The monomer–dimer gas on the cubic net of linked octahedra with two types of bond

The infinite cubic net of linked octahedra has sites A to F in each cell (r₁,r₂,r₃). With a bare letter meaning cell 0, the bonds of type 1 are the translates of A–B, A–C, A–D, A–E, B–C, B–D, B–F, C–E, C–F, D–E, D–F and E–F; those of type 2 are the translates of A–F(0,0,−1), B–E(0,−1,0) and C–D(−1,0,0). Dimers cover bonds, no two sharing a site, with activity z on type 1 and 2z on type 2, where z = 2. Bound the pressure p = lim (ln Z)/N per site.

Bounds are rounded outwards (lower ones down, upper ones up). Gaps and percentages come from the printed numbers.

By Heilmann–Lieb the matching polynomial's roots are real, with squares x ≤ 4×5 = 20, as a path continues along bonds of total weight at most 5. So p is the mean of g(x) = ½ ln(1 + 2x), whose derivatives alternate in sign. By Godsil, ⟨xᵏ⟩ counts closed walks of length 2k on the tree of self-avoiding paths, each outward step weighted by its activity over z.

From any site, the paths of 1, 2, … steps weigh 6, 28, 124, 528, 2232, and the closed walks of 2, 4, … steps 6, 6² + 4×5 + 2×4 = 64, 6³ + 2×6×28 + 4×5² + 2×4² + 124 = 808, then 11048 and 158176.
With eight rings of 3 bonds per cell, of total weight 8, the mean first departs from that on the tree of all non-reversing paths at k = 3: 816 − 6×8/6 = 808.

For k = 0, 1, …, the moments mₖ = ⟨xᵏ⟩ begin 1, 6, 64, 808, 11048, 158176, 2333424, 35158080. The means of (20 − x)xᵏ begin 14, 56, 472, 5112, 62784, 830096.

A Gauss, Radau or Lobatto rule replaces the spectrum by a few weighted nodes with the same moments up to order K, fixing none, one or both ends of x's range as nodes. The others are the roots of a polynomial that is orthogonal under the weight which vanishes at those ends. The rule integrates a Hermite interpolant of g, whose remainder has one sign, so rules with a node at 0 give lower bounds and the others upper bounds.
K = 1: Lobatto gives (7/10) g(0) + (3/10) g(20), so p ≥ 0.557.
   Gauss gives g(6), so p ≤ 1.283.
K = 2: Radau gives (7/16) g(0) + (9/16) g(32/3), so p ≥ 0.873.
   Radau gives (7/8) g(4) + (1/8) g(20) ≈ 0.9613 + 0.2321, so p ≤ 1.194.
K = 3: Lobatto gives (217/590) g(0) + 0.5742 g(59/7) + (47/810) g(20) ≈ 0 + 0.8275 + 0.1077, so p ≥ 0.935.
   Gauss, from the roots of 7x² − 106x + 188, gives 0.64234 g((53 − √1493)/7) + 0.35766 g((53 + √1493)/7) ≈ 0.5235 + 0.5906, so p ≤ 1.115.
K = 4: Radau, from the roots of 47x² − 911x + 3388, gives (465/1694) g(0) + 0.4731 g(5.018) + 0.2524 g(14.36) ≈ 0 + 0.568 + 0.428, so p ≥ 0.996.
   Radau, from the roots of 7x² − 91x + 128, gives 0.57487 g((91 − √4697)/14) + 0.3981 g((91 + √4697)/14) + (15/554) g(20) ≈ 0.4131 + 0.6308 + 0.0503, so p ≤ 1.095.
K = 5: Lobatto, from the roots of 992x² − 17235x + 54711, gives 0.2459 g(0) + 0.4477 g(4.180) + 0.2939 g(13.19) + 0.01253 g(20) ≈ 0 + 0.501 + 0.486 + 0.023, so p ≥ 1.010.
   Gauss, from the roots of 465x³ − 11006x² + 63698x − 53524, gives 0.45690 g(1.0085) + 0.35293 g(7.5564) + 0.19017 g(15.104) ≈ 0.252 + 0.491 + 0.327, so p ≤ 1.070.
K = 6: Radau, from the roots of 13381x³ − 375402x² + 2970574x − 5770868, gives 0.2012 g(0) + 0.3798 g(2.889) + 0.2710 g(9.578) + 0.1480 g(15.59) ≈ 0 + 0.363 + 0.407 + 0.257, so p ≥ 1.027.
   Radau, from the roots of 134509x³ − 2912698x² + 14903086x − 10527812, gives 0.41776 g(0.8385) + 0.34843 g(6.537) + 0.22796 g(14.28) + 0.0058496 g(20) ≈ 0.206 + 0.461 + 0.386 + 0.011, so p ≤ 1.064.

Gaps are relative to the last row's midpoint, p ≈ 1.04, and some odd K are skipped.
K | p ≥ | p ≤ | gap/p
6 | 1.027 | 1.064 | 3.6%
7 | 1.031 | 1.055 | 2.3%
8 | 1.037 | 1.053 | 1.5%
10 | 1.0419 | 1.0480 | 0.59%
12 | 1.0435 | 1.0462 | 0.26%
These rules and 12 exact moments took 0.7 s. The Mayer series begins 6 − 64 + 3232/3 − 22096 ≈ −21077, with growing terms. Over a range of z, K = 8 gives:
z | p ≥ | p ≤
1/2 | 0.56974 | 0.57046
1 | 0.7897 | 0.7938
2 | 1.037 | 1.053
4 | 1.305 | 1.341
8 | 1.584 | 1.653
20 | 1.961 | 2.087

The covered share of the sites is ρ = ⟨zx/(1 + zx)⟩. Its derivatives in x alternate too, and the rules without the top node are Padé approximants. These are the first few.
ρ ≤ 6z/(1 + 6z) ≤ 0.9231
ρ ≥ 18z/(3 + 32z) ≥ 0.5373
ρ ≤ (42z + 188z²)/(7 + 106z + 188z²) ≤ 0.8610
ρ ≥ (282z + 2458z²)/(47 + 911z + 3388z²) ≥ 0.6741
ρ ≤ (2790z + 36276z² + 53524z³)/(465 + 11006z + 63698z² + 53524z³) ≤ 0.8206
K = 12 gives 0.764 ≤ ρ ≤ 0.776. The Bethe approximation, which ignores rings, gives p ≈ 1.0472, and that lies 0.096% of p above the upper bound.